A one-dimensional complex A₂B with contact forces

The real line holds two bosons A of mass 4 and charge −1 and one particle B of mass 1 and charge 4. H = Σpᵢ²/2mᵢ + Σgᵢⱼδ(xᵢ − xⱼ) over three pairs (ħ = 1), with the charges' products g(AA) = 1 and g(AB) = −4. Is A₂B stable, and where is the bottom E of its spectrum?

Decimal bounds, including those on the margin of stability, are rounded outwards (lower ones down, upper ones up). Percentages come from the printed bounds.

A pair of reduced mass μ has the cusp exp(−κ|x|), with κ = −μg: κ(AA) = −1 × 2 = −2 and κ(AB) = 4 × 4/5 = 16/5. So AB is bound at −½ × 16/5 × 4 = −32/5.

Hall–Post: the internal kinetic energy is the sum of the pairs' relative ones with weights (mᵢ + mⱼ)/9, and each weight divides that pair's energy. Dropping the AA repulsion leaves E ≥ −2 × (32/5)/(5/9) = −576/25 = −23.0400.

Barta: E is at least the least Hψ/ψ of any positive ψ. The product ψ of the three cusps cancels every δ, and decays in each gap at the rate a = Σκ of the pairs spanning it. With vᵢ = −∂ᵢ ln ψ/mᵢ, the two orderings up to reflection have
ordering | a | v | Hψ/ψ = −Σ½mv² | probability
AAB | 6/5, 32/5 | −3/10, −13/10, 32/5 | −9/50 − 169/50 − 512/25 = −601/25 | 3/11
ABA | 6/5, 6/5 | −3/10, 0, 3/10 | −9/50 − 9/50 = −9/25 | 8/11
The least value, in AAB, proves E ≥ −601/25 = −24.0400. The probabilities go as 1/Πa, halved for ABA with no separate mirror image, and averaging gives E ≤ −75/11 ≤ −6.8181.

The v need not be a gradient. Squaring ∂ᵢ + mᵢvᵢ proves E ≥ −max Σ½mv² whenever the separation speeds of two neighbours, before and after their exchange, add up to at least −2g: −2 for AA and 8 for AB. The optimum rounds to this, with v reversed and negated in mirror images.
ordering | v | Σ½mv²
AAB | −0.12, −1.12, 4.96 | 14.8384
ABA | −1.92, 0, 1.92 | 14.7456
In AAB, for instance, AA has 2 × (−1) = −2 and AB has 6.08 + 1.92 = 8 with ABA. Hence E ≥ −14.8384.

For an upper bound, let the rate in a gap depend freely on the two groups that it separates: a = 3.8 for A–AB and 5.6 for B–A₂.
ordering | probability | v | Σ½mv² | contacts Σga
AAB | 0.5758 | −0.95, −0.45, 5.6 | 17.89 | 3.8 − 22.4 = −18.6
ABA | 0.4242 | −0.95, 0, 0.95 | 3.610 | −15.2 − 15.2 = −30.4
The unrounded entries give E ≤ −11.7742, and sums of 3, 8 and 24 such functions, with identical particles told apart and then symmetrized, give −12.3140, −12.4480 and −12.4849 (0.76 s).

Against E ≤ −12.4849, relative gaps are 85% for Hall–Post, 93% for Barta and 19% for the unrounded v, whose bound is −14.8158 (6 ms). Dropping the AA repulsion lowers that to −16.001. Uncertified, the optimum's multipliers (and the trial state) give probability 0.756 (0.627) to AAB and 0.244 (0.373) to ABA, while ⟨δ⟩ is 0.36 (1.88) for AA and 3.75 (3.36) for AB.

Thresholds are −32/5 for A + AB and 0 for B + A₂. So A₂B is stable, by at least 6.0849 and at most 8.4158, against A + AB.